Weighted clusters for a compass-type model on the bilayer kagome lattice, K = (1, 1)

Spins 1/2 with Pauli matrices σ = (X, Y, Z) sit on the infinite bilayer kagome lattice. Its 2D cell has six sites (A1 to A6), and A2(0,−1) is A2 shifted by (0,−1) cells. Each cell's 15 bonds form two symmetry classes:
class 1, K₁ = 1: x-bonds A1–A2(0,−1), A1–A3(1,−1), A2–A3(1,0), A4–A5(0,−1), A4–A6(1,−1), A5–A6(1,0); y-bonds A1–A2, A1–A3, A2–A3, A4–A5, A4–A6, A5–A6 (in a layer, making separate nets)
class 2, K₂ = 1: z-bonds A1–A4, A2–A5, A3–A6 (rungs, making dimers)
H = Σ K σᵞᵢσᵞⱼ counts each bond once. Here γ is the bond's own axis. Bound the ground-state energy per site, e.

Bounds are rounded outwards (lower ones down, upper ones up). Gaps and percentages come from the printed numbers.

Let k₁, k₂ be the means of ⟨σᵞσᵞ⟩ over each class. Then e = 2k₁ + 0.5 k₂. A symmetry that permutes the bonds' axes permutes X, Y and Z with them, by a rotation that includes time reversal if the permutation is odd. A site's half of its bonds splits by axis into anticommuting sums, with norms (1, 1, 0.5) at A1. Their squares add, so e ≥ −√(1² + 1² + 0.5²) ≥ −1.5000.

Any state bounds e from above. These repeat a unit along the given cell vectors, perhaps with commuting or disjoint gates on top, so that interval arithmetic can evaluate them on the infinite lattice.
optimized unit | repeated by | e ≤
six unentangled spins | (1,0) (0,1) | −0.5 + 10⁻⁶
six spins with 15 commuting gates exp(−iθSᶻSᶻ), one a bond, in local axes | (1,0) (0,1) | −0.7897
one 16-site and one 8-site cluster | (2,−4) (1,0) | −0.7869
one 12-site cluster joined by four 3-site gates | (1,0) (1,−2) | −0.8377

For Anderson's cluster bound, spread one cell's total couplings, 12 for k₁ and 3 for k₂, over the matching terms in a cluster, to make an operator W. Averaged over its symmetry copies, ⟨W⟩ = 6e in the ground state, so e ≥ λ/6 for its lowest eigenvalue λ. The weights can be tuned, and other terms added with weights that cancel over equivalent places, since neither changes that average. These are six of 43 clusters tried with tuned weights, each the best trade-off of bound and simplicity in its size range, except III, picked as a weaker contrast:
I, A1 with four of its five neighbours: A1, A2(0,−1), A3(1,−1), A2, A4
II, A1 with its five neighbours: A1, A4, A2, A3, A2(0,−1), A3(1,−1)
III, a class-1 triangle with three of its nine neighbours: A1, A2(0,−1), A3(1,−1), A4, A5(0,−1), A6(1,−1)
IV, a class-1 triangle with six of its nine neighbours: A1, A2(0,−1), A3(1,−1), A4, A6(1,−1), A3, A1(1,−1), A2, A2(1,−1)
V, a class-1 triangle with seven of its nine neighbours: A1, A2(0,−1), A3(1,−1), A5(0,−1), A4, A6(1,−1), A3, A1(1,−1), A2, A2(1,−1)
VI, a class-1 triangle with its nine neighbours: A1, A2(0,−1), A3(1,−1), A4, A5(0,−1), A6(1,−1), A2, A3, A1(0,−1), A3(0,−1), A1(1,−1), A2(1,−1)

The table has certified lower bounds on e, with the number of free weights in brackets. The gap is from a row's best bound to the best trial state's energy, relative to that energy's magnitude, 0.8377.
cluster | sites | bonds by class | equal weights | tuned weights | added pair terms | added four-site terms | gap | seconds
I | 5 | 4+1 | −1.2072 | −0.9934 (3) | −0.9934 (18) | −0.9934 (44) | 19% | 0.2
II | 6 | 6+1 | −1.1667 | −0.9306 (1) | −0.9306 (3) | none free | 11% | 0.2
III | 6 | 6+3 | −1.0276 | none free | −1.0276 (1) | none free | 23% | 0.4
IV | 9 | 10+2 | −1.0712 | −0.9131 (5) | −0.9131 (36) | not run | 9.0% | 0.9
V | 10 | 12+3 | −1.0486 | −0.9126 (7) | −0.9126 (51) | not run | 8.9% | 2
VI | 12 | 15+3 | −1.0572 | −0.9110 (3) | −0.9110 (18) | not run | 8.8% | 3
On VI, tuned weights close 67% of the gap from −1.0572 and added pair terms none. The 5 sites of I beat the 6 of III by 0.0342.

Number the sites of IV from 1 to 9. Each row's terms share its weight evenly.
for | terms | equal weight | mean in a ground state of that W | tuned weight
k₁ | 1–2, 2–3 | 2.4 | −0.165 | 3.47
k₁ | 1–3 | 1.2 | −0.498 | 2.41
k₁ | 1–6, 3–7 | 2.4 | 0.000 | 2.45
k₁ | 1–8, 3–9 | 2.4 | 0.000 | 2.45
k₁ | 4–5 | 1.2 | −0.498 | 0
k₁ | 6–8, 7–9 | 2.4 | −1.000 | 1.22
k₂ | 1–4, 3–5 | 3 | −0.812 | 3
Equal weights let k₁ be −1.000 on 6–8 but 0.000 on the equivalent 1–6. Tuning gives these two terms the weights 0.61 and 1.2, and both means become −0.283 in a mixture of the tuned W's lowest states. With these rounded weights, interval Cholesky factorization proves W ≥ −5.4801, so e ≥ −0.9134. The table's −0.9131 comes from a separate certificate, with the weights tuned to seven decimals.

The best lower bound is the table's entry for VI with tuned weights, whose certificate isn't printed. So −0.9110 ≤ e ≤ −0.8377, which is 0.3377 to 0.4110 below the unentangled state's −0.5.
uncertified mean | optimum of cluster VI | best trial state | difference × coefficient in e
k₁ | −0.2786 | −0.2303 | 0.0966
k₂ | −0.7076 | −0.7541 | −0.0233
The last column adds up to 0.0733, which is cluster VI's gap.

Retuning cluster V, without added terms, at other values of K₂ gives these bounds, beside its uncertified means:
K₂ | e ≥ | k₁ | k₂
0.25 | −0.6981 | −0.33 | −0.38
0.5 | −0.7562 | −0.31 | −0.53
0.75 | −0.8293 | −0.30 | −0.63
1.25 | −1.0029 | −0.27 | −0.74
1.5 | −1.0983 | −0.26 | −0.78
2 | −1.3005 | −0.23 | −0.83
Used as a trial state at another K₂, the original ground state has energy e + (0.5 k₂)(K₂ − 1), which can't be below that row's bound. Since e ≤ −0.8377, K₂ = 2 gives k₂ ≥ (−1.3005 + 0.8377)/0.5 ≥ −0.926 and K₂ = 0.25 gives k₂ ≤ (−0.6981 + 0.8377)/(−0.375) ≤ −0.372.